The mixture A₄B in a two-dimensional trap, with Gaussian forces

Four bosons A of mass 4 and one particle B of mass 1 move in ℝ², each with p²/2m + ½mx² (ħ = ω = 1). A pair at distance r has V = −exp(−r²) for AA and V = 2 exp(−r²) for AB. E is the ground-state energy.

Bounds, including those on the pairs' levels, are rounded outwards (lower ones down, upper ones up). The gap and percentages come from the printed numbers.

The total mass is 16 + 1 = 17. Post's identity makes H − 1 a sum of pair terms ½wp² + ½kr² + V, with k = mm′/17 and w = (m + m′)²/(17mm′). Bazley's projection certifies their levels.
pair | number | k | w | √(wk) | first order | level ≥
AA | 6 | 16/17 | 4/17 | 0.4706 | 0.4706 − 0.6667 | −0.2413
AB | 4 | 4/17 | 25/68 | 0.2941 | 0.2941 + 0.8889 | 0.7555
So E ≥ 1 − 6 × 0.2413 + 4 × 0.7555 = 2.5742.

The internal kinetic energy of A₄ can be reshared, since any normalized mix of pᵢ − P/N, pⱼ − P′/N′ and two species' relative momentum is conjugate to r, with P and P′ their total momenta. A share s from N bosons of total mass M gives like pairs w = 4s/M, and n unlike pairs √w = Σ√(s(N − 1)²/Mn) + √((M + M′)²/17MM′n). A gives 0.978 (was 16/17) to AA and 0.022 (was 1/17) to AB (0.25 s to optimize).
pair | w, rounded down | √(wk) | first order | level ≥
AA | 0.978 × 1/4 ≥ 0.24450 | 0.4797 | 0.4797 − 0.6624 | −0.2278
AB | [√(0.022 × 9/64) + √(17/64)]² ≥ 0.32605 | 0.2770 | 0.2770 + 0.9186 | 0.7404
Now E ≥ 1 − 6 × 0.2278 + 4 × 0.7404 = 2.5948.

From above take exp(−½Σar²), with a = 1.4 for AA and 0.077 for AB. A pair has ⟨r²⟩ = R and ⟨exp(−r²)⟩ = (1 + R)^(−1), where R is its resistance in a network of conductances a. Modes within A have stiffness 4 × 1.4 + 1 × 0.077 = 5.677. Energies are rounded up.
pair | R | (1/2)a(1/m + 1/m′) | (1/2)kR | ⟨V⟩ | all such pairs
AA | 2/5.677 ≈ 0.3523 | 0.3500 | 0.1658 | −0.7394 | −1.3416
AB | (3/4)/5.677 + 1/0.3080 ≈ 3.379 | 0.0482 | 0.3976 | 0.4568 | 3.6104
With the centre of mass, E ≤ 3.2688.

So 2.5948 ≤ E ≤ 3.2688. The gap 0.6740 is 11% of the trial state's Σ|⟨V⟩| = 6.26, and resharing closed 3% of Post's. Gaussians of the unrounded widths overshoot the reshared levels by totals of 0.0072 for AA and 0.6490 for AB, leaving 0.0178 for the trial state's extra kinetic energy and rounding. Attraction wins, as E is below the free 5. Without the trap this state has internal energy −0.316 or less, so some of the atoms bind by themselves.

Changing only AB gives:
V for AB | A's share to AB | Post | reshared | upper
−2 exp(−r²) | 0.19 | −4.157 | −4.038 | −4.004
exp(−r²) | 0.014 | 2.002 | 2.038 | 2.227
4 exp(−r²) | 0.034 | 3.097 | 3.105 | 4.816